Using the spin of an open shell in a 2-RDM bound: 7 electrons in 6 orbitals of the radical cation of thioketene

C₂H₂S⁺, the radical cation of thioketene (SMILES C=C=S, with its heavy atoms numbered from the left). It lies in the yz plane. Bond lengths in Å: C1–C2 1.31; C2–S 1.54. We keep 7 electrons in 6 localized ROHF/6-31G* orbitals of the doublet, and freeze the other 22. Filled in the mean field: 1 = s(S), 2 = πx(C1–C2–S), 3 = πy(C2–S). Half filled: 4 = px(C1) − px(S). Empty: 5 = πy*(C2–S), 6 = πx*(C1–C2).

H = Σ h_pq E_pq + ½ Σ (pq|rs)(E_pq E_rs − δ_qr E_ps), where E_pq = a_p†a_q + b_p†b_q, and a and b annihilate up and down electrons. Our bounds are for this finite model, defined by these rounded integrals, with h_pq = h_qp, (pq|rs) = (qp|rs) = (rs|pq) and all others zero. All energies are in millihartree.
h11 = −3242, h22 = −2673, h33 = −2907, h44 = −2591, h55 = −2516, h66 = −2060, h24 = 301, h26 = 204, h35 = 82, h46 = 291
(11|11) = 579, (11|22) = 283, (11|33) = 409, (11|44) = 387, (11|55) = 326, (11|66) = 233, (22|22) = 419, (22|33) = 343, (22|44) = 334, (22|55) = 408, (22|66) = 411, (33|33) = 435, (33|44) = 346, (33|55) = 399, (33|66) = 297, (44|44) = 368, (44|55) = 329, (44|66) = 322, (55|55) = 495, (55|66) = 393, (66|66) = 473
(12|12) = 17, (13|13) = 58, (14|14) = 68, (15|15) = 35, (16|16) = 12, (23|23) = 12, (24|24) = 91, (25|25) = 13, (26|26) = 95, (34|34) = 14, (35|35) = 102, (36|36) = 5, (45|45) = 8, (46|46) = 77, (56|56) = 13
(11|24) = −112, (11|26) = −1, (11|35) = −102, (11|46) = −95, (22|24) = 32, (22|26) = −68, (22|35) = 63, (22|46) = −6, (33|24) = −56, (33|26) = −47, (33|35) = −23, (33|46) = −60, (44|24) = −37, (44|26) = 3, (44|35) = −23, (44|46) = −28, (55|24) = 16, (55|26) = −88, (55|35) = 80, (55|46) = −31, (66|24) = 82, (66|26) = −26, (66|35) = 79, (66|46) = 54
(12|14) = −33, (12|16) = 13, (13|15) = −44, (14|16) = −28, (23|25) = 5, (23|34) = −8, (23|36) = −2, (23|45) = 7, (23|56) = −9, (24|26) = 1, (24|35) = 60, (24|46) = 65, (25|34) = 5, (25|36) = −8, (25|45) = 1, (25|56) = −9, (26|35) = −45, (26|46) = 47, (34|36) = −5, (34|45) = −8, (34|56) = 3, (35|46) = 26, (36|45) = 1, (36|56) = 5, (45|56) = −5

How cheaply can we narrow the window on the energy E of the lowest doublet, and how much comes from its spin alone? The variational 2-RDM (two-electron reduced density matrix) lower bound, or bootstrap, is a semidefinite program. Its unknowns are the one- and two-body moments (expectation values), and it minimizes ⟨H⟩ under conditions that the true state meets. The moments that it finds, the minimizer, need not be those of any state. They can be taken real, and averaged over spin rotations and the changes of orbitals' signs that leave H unchanged. For an open shell, averaging over rotations makes the program smaller but the bound weaker. We start with the sum rules ⟨N⟩ = 7, ⟨E_pq N⟩ = 7⟨E_pq⟩ and ⟨S²⟩ = ¾, and with ⟨O†O⟩ ≥ 0 for every O that removes two electrons (the P condition), adds two (Q) or moves one (G). Our plan from the start is to take the state with Sz = S in place of the average over rotations. In the first step we compare that with some cheap conditions, and then we set a target for the gap. At each later step we try further conditions, going on to larger ones, up to a limit, if none gains much. We shortlist them by their results, and from that list keep the cheapest that meets the target, or else the cheapest that gains at least nine tenths as much as the best.

For orbital 1, say, α1 = a1†a1, β1 = b1†b1, α1′ = 1 − α1, n1 = E11, m1 = 2 − n1, q1 = n1 − 1, S1 is its spin, and z1, s1 and d1 project on zero, single and double occupation. A configuration lists the number of electrons in each orbital. The upper bound comes from a trial state, here the lowest doublet eigenvector, at −12935.893. Its main configurations, with their weights rounded down, are 222100 88.5%, 212101 2.9%, 211210 1.8%, 212200 1.3%, 220120 1.3%, 202102 1.0%. Numbers are computed in floating point unless they are called proved. Proved bounds are rounded outwards. Unproved energies and gains can be off by 1 in their last digit, as we round them so that they add up. Working uses the printed numbers, an expectation value given without working uses the unrounded moments, and a 0 may be a small number rounded.

Step 1. P, Q and G give −12946.166, which leaves a gap of 10.273. We show a few of the moments, rounded, in units of 10⁻⁴. We mostly pick ones that differ a lot from the trial state's, or that a test below depends on.
moment | meaning | trial state | minimizer
z2 | πx(C1–C2–S) empty | 117 | 281
m2n6 | holes in πx(C1–C2–S) times electrons in πx*(C1–C2) | 861 | 1220
m3n5 | holes in πy(C2–S) times electrons in πy*(C2–S) | 916 | 1232
S2·S6 | spin correlation of πx(C1–C2–S) and πx*(C1–C2) | 26 | −8
S3·S4 | spin correlation of πy(C2–S) and orbital 4 | 19 | 124
S4·S5 | spin correlation of orbital 4 and πy*(C2–S) | −34 | 50
E62² | a pair from πx(C1–C2–S) to πx*(C1–C2) | −1951 | −2552
Against the trial state, the minimizer changes the terms of H that move no electrons by +11.65. Among the others, it saves most on moving a pair from πx(C1–C2–S) to πx*(C1–C2) (−5.71), then two electrons from πx(C1–C2–S) and πy(C2–S) to πy*(C2–S) and πx*(C1–C2) (−3.83), then a pair from πy(C2–S) to πy*(C2–S) (−3.64).

In this step we search separately for inequalities that involve the total spin, and reserve up to two numbered tests for them, even if other kinds of test promise more. To find the other numbered tests, we scan thousands of simple inequalities and equations at the minimizer, and pick a few that it breaks, favouring short ones with a large estimated gain.

(1) Let T = S3 + S5, the spin of πy(C2–S) and πy*(C2–S), and R = S − T. They must couple to spin ½, so T·S = ½(S² + T² − R²) is 0 if T² = 0, and otherwise has these ranges: T² = ¾, −¼ to ¾; T² = 2, −½ to 1. So T² − T·S ≥ 0.
⟨T·R⟩ = ⟨S1·S3 + S2·S3 + S3·S4 + S3·S6 + S1·S5 + S2·S5 + S4·S5 + S5·S6⟩ = 0 + (−79) + 124 + 39 + 0 + 94 + 50 + (−9) = 219
With T·S = T² + T·R, ⟨T² − T·S⟩ = ⟨−T·R⟩ = −219, which is impossible. The trial state gives 36.

Erdahl's T2 condition is ⟨O†O + OO†⟩ ≥ 0 for any sum O of products of a creator followed by two annihilators. The three-body terms cancel.
(2) This tests the spins and occupations of πy(C2–S), orbital 4 and πy*(C2–S) with the T2 operators u = E43a5, v = E45a3 and w = E23a5, writing (u,v) for ⟨u†v + vu†⟩.
(u,u) = ⟨½ m3 + ½ n5 + ½ m3q4 − ½ m3n5 − ½ q4n5 − 2 S3·S4⟩ = ½(799) + ½(851) + ½(178) − ½(1232) − ½(170) − 2(124) = −35, which is already impossible
(v,v) = ⟨½ m3 + ½ n5 + ½ m3q4 − ½ m3n5 − ½ q4n5 − 2 S4·S5⟩ = ½(799) + ½(851) + ½(178) − ½(1232) − ½(170) − 2(50) = 113
(w,w) = ⟨m3 − ½ m2m3 + ½ m2n5 − ½ m3n5 − 2 S2·S3⟩ = 799 − ½(516) + ½(522) − ½(1232) − 2(−79) = 344
(u,v) = ⟨−¼ m3 − ¼ n5 − ¼ m3q4 + ¼ m3n5 + ¼ q4n5 + S3·S4 − S3·S5 + S4·S5⟩ = −¼(799) − ¼(851) − ¼(178) + ¼(1232) + ¼(170) + 124 − (−253) + 50 = 320.5
(u,w) = ⟨−½ E42n5 + E43E32⟩ = −½(−296) + (−350) = −202
(v,w) = ⟨−½ E43E32 − ½ E52E45⟩ = −½(−350) − ½(94) = 128
For O = 4u − 3v + 2w, (O,O) = 16(−35) + 9(113) + 4(344) − 24(320.5) + 16(−202) − 12(128) = −10627, which is impossible. The trial state gives 1629.

(3) An odd number of electrons in πx(C1–C2–S), orbital 4 and πx*(C1–C2) leaves a net spin. With Y = m2 − q4 − n6 and T = S2 + S4 + S6, Y + 2Tz is odd, so its square is at least 1, and averaging over rotations gives 3Y² + 4T² ≥ 3.
⟨Y²⟩ = ⟨1 + m2 + n6 + 2 z2 − s4 + 2 d6 − 2 m2q4 − 2 m2n6 + 2 q4n6⟩ = 10000 + 942 + 762 + 2(281) − 9623 + 2(262) − 2(301) − 2(1220) + 2(−45) = 35
⟨T²⟩ = ⟨¾ s2 + ¾ s4 + ¾ s6 + 2 S2·S4 + 2 S2·S6 + 2 S4·S6⟩ = ¾(380) + ¾(9623) + ¾(238) + 2(−223) + 2(−8) + 2(−131) ≈ 6957
⟨3Y² + 4T² − 3⟩ = 3(35) + 4(6957) − 30000 = −2067, which is impossible. The trial state gives 181.

T1 is like T2, but for products of three annihilators. T2′ extends T2 by letting each of its two squares add its own single annihilators, on any of the same orbitals, to O. Braces limit O to some orbitals. Three sets in braces give the orbitals for each of O's three factors. Doublet or quartet limits O to that spin. We can ask that a few orbitals have a positive reduced density matrix, with only the electron numbers and spins that the other orbitals can complete. Its higher moments are new unknowns, shared with any other condition on those orbitals.
A condition's cost is its number of Lagrange multipliers: one for an equation or inequality, and r(r + 1)/2 for each spin block with r rows, which makes 2034 for P, Q and G. Its least eigenvalue is that of its matrix at the current minimizer, in the moments' units, with a row for each distinct product of operators. Its gain is the rise in the bound when we add it and solve again. A density matrix has a row for each allowed state. Higher moments are chosen to make the least eigenvalue as large as possible, even where kept conditions share them.
Instead of averaging over rotations, we can take the member |ψ⟩ of the multiplet with Sz = S. Its up and down moments are then separate unknowns, the sum rules say that N↑ − 4, N↓ − 3 and S₊ = Σ a_p†b_p annihilate it, and each block has one change in Sz instead of one spin.
To search for good orbitals for a type of condition, we estimate the gains of many choices, solve with up to three of the most promising, and list the best. Other candidates may just take the orbitals of a numbered test. In all we solve with 16 conditions, and list 9.
condition | cost | least eigenvalue | gain
(3) alone | 1 | – | 1.714
T2 on {2,4}†{3}{5} | 13 | −153 | 1.371
(1) for every choice of orbitals | 15 | – | 1.425
density matrix of {2,4,6} | 104 | −11 | 3.933
T2 on {2,4,6} | 423 | −156 | 2.861
T2′ on {2,4,6} | 606 | −163 | 3.191
T1 on {2,3,6}{4,5,6}{2,4,5,6} | 616 | −171 | 5.779
quartet T2 on {2,3,4,5,6} | 1275 | −164 | 4.102
P, Q and G for Sz = S | 5772 | – | 6.760
Taking Sz = S gains most in this table, but we put a low cap on the others' cost. Adding all of T1 instead would gain 6.510 at a cost of 2695. As planned, we take Sz = S from now on, and the gap falls to 3.513. We set a target of 0.3.

Step 2.
moment | meaning | trial state | minimizer
n5 | electrons in πy*(C2–S) | 639 | 753
m3n5 | holes in πy(C2–S) times electrons in πy*(C2–S) | 916 | 1114
α3 − β3 | spin density of πy(C2–S) | 21 | 50
α4 − β4 | spin density of orbital 4 | 9125 | 9079
E53² | a pair from πy(C2–S) to πy*(C2–S) | −2331 | −2574

The negative eigenvalues of the whole T1 matrix, over spin orbitals, add up to −674 in those units, with most weight on products of the orbitals 256 (15%), 235 (8%), 246 (8%) and 346 (7%). Those of T2 add up to −3349, led by 5†35 (4%), 3†26 (4%), 4†25 (3%) and 2†34 (3%).

(4) X = β1′ + α3′ + β3′ − β5 takes integer values, so X(X − 1) ≥ 0.
⟨½X(X − 1)⟩ = ⟨β5 + β1′α3′ + β1′β3′ − β1′β5 + α3′β3′ − α3′β5 − β3′β5⟩ = 370 + 1 + 1 − 10 + 183 − 195 − 368 = −18, which is impossible. The trial state gives 3.7. Mixing in 18/21.7 ≈ 83% of the trial state would repair it, so alone it can close at most that much of the gap.

(5) In a doublet, the spins of πx(C1–C2–S) and orbital 4 are correlated equally along every axis, since S2·S4 − 3 S2z S4z has spin 2, which can't couple ½ to ½.
⟨S2·S4 − 3 S2z S4z⟩ = ⟨½ α2′α4 − ½ β2′α4 − ½ α2′β4 − a2†b4†b2a4 + ½ β2′β4⟩ = ½(237) − ½(490) − ½(26) − 146 + ½(551) = −10, which is impossible.

Spin-resolved P, Q and G count only the part of O|ψ⟩ whose spin equals its Sz = M ≥ 0. With O′ = [S₊, O] and O″ = [S₊, O′], its squared norm is ⟨O†O⟩ − ⟨O′†O′⟩/(2M + 2) + ⟨O″†O″⟩/(2(2M + 2)(2M + 3)). The quadrupole sum rules say that all two-body operators of spin 2 have zero expectation in a doublet.
We solve with 13 conditions, and list 10.
condition | cost | least eigenvalue | gain
(4) alone | 1 | – | 0.093
quadrupole sum rules | 120 | – | 0.201
density matrix of {1,3,5} | 218 | – | 0.167
density matrix of {2,4,6} | 218 | – | 0.265
T2 on {3,5}†{2,6}{4,6} | 462 | −41 | 0.636
T1 on {2,3,5,6} | 620 | −24 | 0.479
spin-resolved Q | 786 | −25 | 0.131
spin-resolved P | 786 | −20 | 0.056
T1 on {3,6}{2,5,6}{2,3,4,6} | 1422 | −42 | 1.011
spin-resolved G | 3294 | −42 | 0.548
We keep T1 on {3,6}{2,5,6}{2,3,4,6}, and the gap falls to 2.502.

Step 3. The unit is now 10⁻⁵.
moment | meaning | trial state | minimizer
n5 | electrons in πy*(C2–S) | 6390 | 7305
m3n5 | holes in πy(C2–S) times electrons in πy*(C2–S) | 9164 | 10526
α2 − β2 | spin density of πx(C1–C2–S) | 4797 | 5082
α4 − β4 | spin density of orbital 4 | 91252 | 90699
E53 | an electron from πy(C2–S) to πy*(C2–S) | 10476 | 10754

The negative eigenvalues of T1 add up to −2175, led by 235 (8%), 356 (7%), 236 (7%) and 355 (6%). Those of T2 add up to −12839, led by 5†35 (5%), 3†35 (5%), 5†25 (3%) and 6†56 (3%).

(6) X = α1′ + α3′ + β3′ − β5 takes integer values, so X(X − 1) ≥ 0.
⟨½X(X − 1)⟩ = ⟨β5 + α1′α3′ + α1′β3′ − α1′β5 + α3′β3′ − α3′β5 − β3′β5⟩ = 3666 + 5 + 17 − 96 + 1690 − 1766 − 3555 = −39, which is impossible. The trial state gives 37. So alone it can close at most 39/76 ≈ 51% of the gap.

(7) In a doublet, the spins of πy*(C2–S) and πx*(C1–C2) are correlated equally along every axis, since S5·S6 − 3 S5z S6z has spin 2, which can't couple ½ to ½.
⟨S5·S6 − 3 S5z S6z⟩ = ⟨−½ α5α6 + ½ β5α6 + ½ α5β6 − a5†b6†b5a6 − ½ β5β6⟩ = −½(444) + ½(582) + ½(383) − 232 − ½(193) = −68, which is impossible.

We solve with 24 conditions, and list 12. From a long list like this one we also drop some at random, but never the best of all.
condition | cost | least eigenvalue | gain
(6) alone | 1 | – | 0.014
(6) for every choice of orbitals | 120 | – | 0.014
quadrupole sum rules | 120 | – | 0.087
T2 on {3,5}†{2,6}{4,6} | 462 | −130 | 0.101
spin-resolved P | 786 | −161 | 0.029
spin-resolved Q | 786 | −29 | 0.019
density matrices of {1,3,5}, {2,3,5}, {2,4,6} and {3,4,5} | 872 | – | 0.299
T1 on {2,3,4,5,6} | 2660 | −175 | 0.434
spin-resolved G | 3294 | −201 | 0.172
T2 on {2,3,4,5,6}†{3,5,6}{3,5,6} | 3900 | −191 | 0.151
all of T1 | 8610 | −205 | 0.652
T2 on {3,5,6}†{2,3,4}{2,3,4,5,6} | 8946 | −193 | 0.295
We keep all of T1, and the gap falls to 1.850.

Step 4.
moment | meaning | trial state | minimizer
n5 | electrons in πy*(C2–S) | 6390 | 7106
z1 | s(S) empty | 87 | 121
α2 − β2 | spin density of πx(C1–C2–S) | 4797 | 5145
α4 − β4 | spin density of orbital 4 | 91252 | 90673
E42E53 | electrons from πx(C1–C2–S) to orbital 4 and from πy(C2–S) to πy*(C2–S) | −19640 | −21343
Against the trial state, the minimizer changes the terms of H that move no electrons by +4.90. Among the others, it saves most on moving two electrons from πx(C1–C2–S) and πy(C2–S) to orbital 4 and πy*(C2–S) (−1.93), then an electron from πy(C2–S) to πy*(C2–S) (−1.45), then a pair from πy(C2–S) to πy*(C2–S) (−1.02).

The negative eigenvalues of T2 add up to −3450, led by 5†35 (10%), 3†35 (6%), 6†26 (4%) and 6†56 (4%).

(8) X = α1′ + α6 − β1′ takes integer values, so X(X − 1) ≥ 0.
⟨½X(X − 1)⟩ = ⟨β1′ − α1′β1′ + α1′α6 − β1′α6⟩ = 122 − 121 + 64 − 85 = −20, which is impossible. The trial state gives 0.

We solve with 10 conditions, and list 9.
condition | cost | least eigenvalue | gain
(8) alone | 1 | – | 0.003
quadrupole sum rules | 120 | – | 0.074
density matrix of {1,4,6} | 218 | – | 0.008
spin-resolved Q | 786 | −20 | 0.014
spin-resolved P | 786 | −38 | 0.004
density matrices of {1,2,5}, {1,2,6}, {1,4,6} and {1,5,6} | 872 | – | 0.012
spin-resolved G | 3294 | −53 | 0.099
T2 on {1,2,3,4,5,6}†{3,5}{1,3,4,5,6} | 20988 | −172 | 0.418
T2′ on {2,3,4,5,6} | 36960 | −360 | 1.453
We keep T2′ on {2,3,4,5,6}, and the gap falls to 0.397.

In one more step we solve with 6 conditions, but the one that we would keep narrows the gap by only 5%. We stop without it.

The bound falls short of the target. All three spin-resolved conditions and the quadrupole sum rules, in place of our additions, would leave 2.611. Leaving out each addition in turn would lose 0.000, 0.090 and 1.453. For comparison, P, Q and G for Sz = S would leave 1.850 with all of T1 at a cost of 8610, or 0.265 with all of T2′ at a cost of 109632.

For the conditions that we kept, the Lagrange multipliers write H as a constant plus terms with nonnegative expectation values (a sum-of-squares certificate, too long to print). Rounding them and the trial state, checking in exact arithmetic and rounding the result outwards proves −12936.291 ≤ E ≤ −12935.893.
Evaluating the certificate in the trial state shows where the remaining gap is, rounded so as to add up: 0.003 in P, 0.065 in Q, 0.020 in G, 0.024 in all of T1 and 0.285 in T2′ on {2,3,4,5,6}. The other condition has under 0.001.